A two-electron Si quantum dot in a magnetic field

Two electrons move in a continuous plane with ħω₀ = 2 meV of parabolic confinement and a perpendicular field of 2 T. Si is modelled by one band with m* = 0.19, dielectric constant 11.7 and |g*| = 2, taking 1 hartree = 27211.4 meV and μ_B = 0.057884 meV/T as exact. Is the ground state a singlet or a triplet?

Bounds on ε, on energies and on the fields at which levels change order are rounded outwards (lower ones down, upper ones up). Percentages come from the printed bounds.

In meV, ½ħω_c = 0.057884 × 2/0.19 = 0.609305, ħω = √(2² + 0.609305²) = 2.09075, and the effective hartree is 27211.4 × 0.19/11.7² = 37.7688. So the relative motion is p² + r²/4 + λ/r with λ = √(37.7688/2.09075) = 4.25026. If λ/r raises its lowest level of angular momentum m by ε, the energy is 2.09075(2 + m + ε) − 0.609305m, less 2 × 0.057884 × 2 = 0.23154 for the triplets of odd m. Only m ≥ 0 can win.

In the free state, Bazley gives ε ≥ min(λ/⟨r⟩, 2), and first order ε ≤ λ⟨r⟩/(2m + 1). The tangent 1/r ≥ 3/2a − r²/2a³ leaves an oscillator.
m | ⟨r⟩ | Bazley | a | tangent | first order
0 | √(π/2) | 2.000 | 2.2 | 2.89790 + 1(√0.20168 − 1), so 2.346 | 5.327
1 | (3/2)√(π/2) | 2.000 | 2.5 | 2.5502 + 2(√0.4560 − 1), so 1.900 | 2.664
2 | (15/8)√(π/2) | 1.808 | 2.8 | 2.2769 + 3(√0.6128 − 1), so 1.625 | 1.998

Now let f be that state times n powers of r. Rayleigh–Ritz gives upper bounds, and the inner projection λ/r ≥ λ|g⟩⟨g|r|g⟩⁻¹⟨g|, on the functions g = (free Hamiltonian − energy)f, gives lower ones.
m | at λ = 0 | simple bounds | n = 8
0 | 4.182 | [9.086, 15.319] | [10.39607, 10.39608]
1 | 5.431 | [9.612, 11.002] | [10.10085, 10.10086]
2 | 7.144 | [10.924, 11.322] | [10.96424, 10.96425]
The tangent at a = 3.1 puts m = 3 above 11.400 even with the Zeeman term, and rises by about 1.2 for each further m. So the ground state is the m = 1 triplet, with the m = 0 singlet 0.29521 to 0.29523 meV higher. Of the listed m, the simple bounds would leave m = 0, 1 and 2 open.

The first five m have these energies at other fields, where a higher m may lie lower.
B (T) | ħω | λ | m = 0 | m = 1 | m = 2 | m = 3 | m = 4
0 | √(4 + 0²) = 2.000 | 4.346 | [10.038, 10.039] | [10.552, 10.553] | [11.729, 11.730] | [13.216, 13.217] | [14.863, 14.864]
0.5 | √(4 + 0.1523²) = 2.006 | 4.339 | [10.061, 10.062] | [10.367, 10.368] | [11.453, 11.454] | [12.735, 12.736] | [14.292, 14.293]
1 | √(4 + 0.3047²) = 2.023 | 4.321 | [10.129, 10.130] | [10.231, 10.232] | [11.235, 11.236] | [12.321, 12.322] | [13.800, 13.801]
3 | √(4 + 0.9140²) = 2.199 | 4.144 | [10.818, 10.819] | [10.140, 10.141] | [10.892, 10.893] | [11.286, 11.287] | [12.545, 12.546]
4 | √(4 + 1.219²) = 2.342 | 4.016 | [11.371, 11.372] | [10.324, 10.325] | [10.991, 10.992] | [11.085, 11.086] | [12.284, 12.285]
6 | √(4 + 1.8279²) = 2.7095 | 3.734 | [12.765, 12.766] | [11.014, 11.015] | [11.573, 11.574] | [11.140, 11.141] | [12.295, 12.296]

These selected pairs of levels provably change order:
m | n | between (T) | width/upper end | time
0 and 1 | 2 | not resolved | – | –
0 and 1 | 3 | 1.233 and 1.270 | 2.9% | 0.20 s
0 and 1 | 4 | 1.25262 and 1.25263 | 0.00080% | 0.17 s
1 and 3 | 8 | 6.46170 and 6.46171 | 0.00015% | 0.22 s